Bose–Bose mixture on the Union Jack lattice at filling 3/4 + 1/4

Each site of the infinite Union Jack lattice (a square lattice of A sites, with a B site in every square joined to its corners) holds any number of bosons a and b, with n = n_a + n_b. An A site (1/2 of all) has 4 square bonds and 4 diagonal bonds, and a B site has 4 diagonal bonds.
H = −Σ_square K_ij − 2 Σ_diagonal K_ij + Σ u_i, with K_ij = a_i†a_j + ½b_i†b_j + h.c. and u = 3n_a(n_a − 1) + 3n_b(n_b − 1) + (9/2)n_a n_b.
Bound e, the lowest energy per site at mean density ⟨n_a⟩ = 3/4 and ⟨n_b⟩ = 1/4.

Bounds and percentage ranges are rounded outwards (lower ends down, upper ends up). Gaps and other percentages come from the printed numbers.

Anderson's bound writes H as a sum of overlapping cluster Hamiltonians h, each at least its lowest level. A chemical potential handles the density: replacing u by v = u + 6.4n_a + 2.2n_b shifts e by 5.35. Each h conserves N = Σ n, so small N can be diagonalized (levels at or near the minimum are rounded down, to certified floors). For the tail of large N, h is bounded by a sum of one-site floors, since K_ij ≤ κ_i + κ_j with κ = n_a + ½n_b, and minimizing over the composition gives u ≥ (21/8)n² − 3n. Of the coefficients of n_a and n_b, the lower is used for n.
A square bond has h = −K₁₂ + (1/12)(v₁ + v₂). On |a, a⟩, |a², 0⟩ (symmetrized) it is [16/15, −2; −2, 47/30]. For N = 0…5 the lowest levels, with their (N_a, N_b), are 0, −0.467 (1, 0), −0.6989 (2, 0), −0.691 (3, 0), −0.469 (3, 1), −0.036 (4, 1). For whole n the floor is 0.21875n² − (43/60)n ≥ 0.6n − 1.98125 on each end, so h ≥ 0.6N − 3.9625, which is at least −0.3625 from N = 6 on.
A diagonal bond, from A to B, has h = −2K₁₂ + (1/6)v₁ + ¼v₂. On |0, ab⟩, |b, a⟩, |a, b⟩, |ab, 0⟩ it is [3.275, −1, −2, 0; −1, 59/30, 0, −2; −2, 0, 97/60, −1; 0, −2, −1, 131/60]. For N = 0…4 the lowest levels, with their (N_a, N_b), are 0, −0.684 (1, 0), −0.8123 (1, 1), −0.507 (2, 1), 0.344 (2, 2). For whole n the floor is 0.4375n² − (43/30)n ≥ n − 3.3625 on A and 0.65625n² − 1.2n ≥ n − 1.775 on B, so h ≥ N − 5.1375, which is at least −0.1375 from N = 5 on.
So e ≥ −5.35 − 0.6989 + 2 × (−0.8123) ≥ −7.674.

Trial states bound e from above. The best Gutzwiller product of one-site states that was found has probabilities P(0), P(1), … ≈ 0.244, 0.448, 0.244, 0.057, 0.007, <0.001, … with |⟨a⟩| = 0.91 and |⟨b⟩| = 0.51 on A, and 0.351, 0.461, 0.163, 0.023, 0.002, <0.001, … with |⟨a⟩| = 0.78 and |⟨b⟩| = 0.46 on B. From its unrounded amplitudes, on-site energy 1.9093 and hopping −8.5806 give e ≤ −6.671. Products of clusters of 2 sites, holding 1/4 of the diagonal bonds, give −6.680.

In the table, a cluster's bonds first have equal weights within a class, each with its share of its ends. Then each u, n_a, n_b and bond gets its own weight. The chemical potential is optimized for every entry. Sectors up to the listed N are certified one by one, on symmetric states, which hold the lowest level by Perron–Frobenius. Gaps from the reweighted bounds to −6.680 are relative to T = 8.58, the size of the hopping energy in the cluster product.
clusters | sites | N ≤ | states in the largest sector | e ≥ (equal) | e ≥ (reweighted) | gap | seconds
bonds | 2, 2 | 18 | 100 | −7.672 | −7.614 | 11% | 2
pairs of adjacent bonds of one class | 3, 3, 3 | 10 | 225 | −7.363 | −7.269 | 6.9% | 2
triangles | 3 | 10 | 225 | −7.280 | −7.280 | 7.0% | 0.5
two triangles on one bond | 4, 4 | 12 | 3656 | −7.150 | −7.117 | 5.1% | 10

Once averaged over the lattice's symmetries, a state has the same ⟨n⟩, ⟨u⟩ and ⟨K⟩ throughout each class, and reweighting exploits that. The optimum of the equally weighted two triangles on one bond has these uncertified averages (leaving out a cluster whose bonds' best weights are nearly 0, where any missing share lies):
part | averages | its best share of the class's u or K
α: 2 A sites of degree 2 | ⟨n⟩ = 1.11, ⟨u⟩ = 1.96 | 0.53
β: 1 A site of degree 3 | ⟨n⟩ = 1.15, ⟨u⟩ = 2.19 | 0.47
γ: 1 B site of degree 3 | ⟨n⟩ = 0.87, ⟨u⟩ = 1.14 | 1.00
2 square bonds α–β | ⟨K⟩ = 1.95 | 1.00
2 diagonal bonds α–γ | ⟨K⟩ = 1.68 | 0.63
1 diagonal bond β–γ | ⟨K⟩ = 1.71 | 0.37
After reweighting, ⟨u⟩ = 1.99 on A sites, ⟨u⟩ = 1.17 on B sites, ⟨K⟩ = 1.92 on square bonds and ⟨K⟩ = 1.69 on diagonal bonds. Leaving the weights of n, of u or of the bonds unoptimized gives −7.146, −7.149 or −7.147. With all weights free, also making equivalent sites agree on every P(n) up to n = 4 adds nothing visible. Thus −7.117 ≤ e ≤ −6.680, and the Gutzwiller bound is too high by 0.10% to 5.2% of T.

With the hopping scaled by s, using reweighted pairs of adjacent bonds of one class:
s | e ≥ | Gutzwiller e ≤
1/4 | −1.031 | −0.650
1/2 | −2.987 | −2.497
3/4 | −5.102 | −4.547
5/4 | −9.461 | −8.831
3/2 | −11.667 | −11.012
2 | −16.101 | −15.410
As e is concave in s, the true hopping energy at s = 1 is at least (−16.101 + 6.68)/1 = −9.421 and at most (−6.68 + 1.031)/0.75 = −7.532.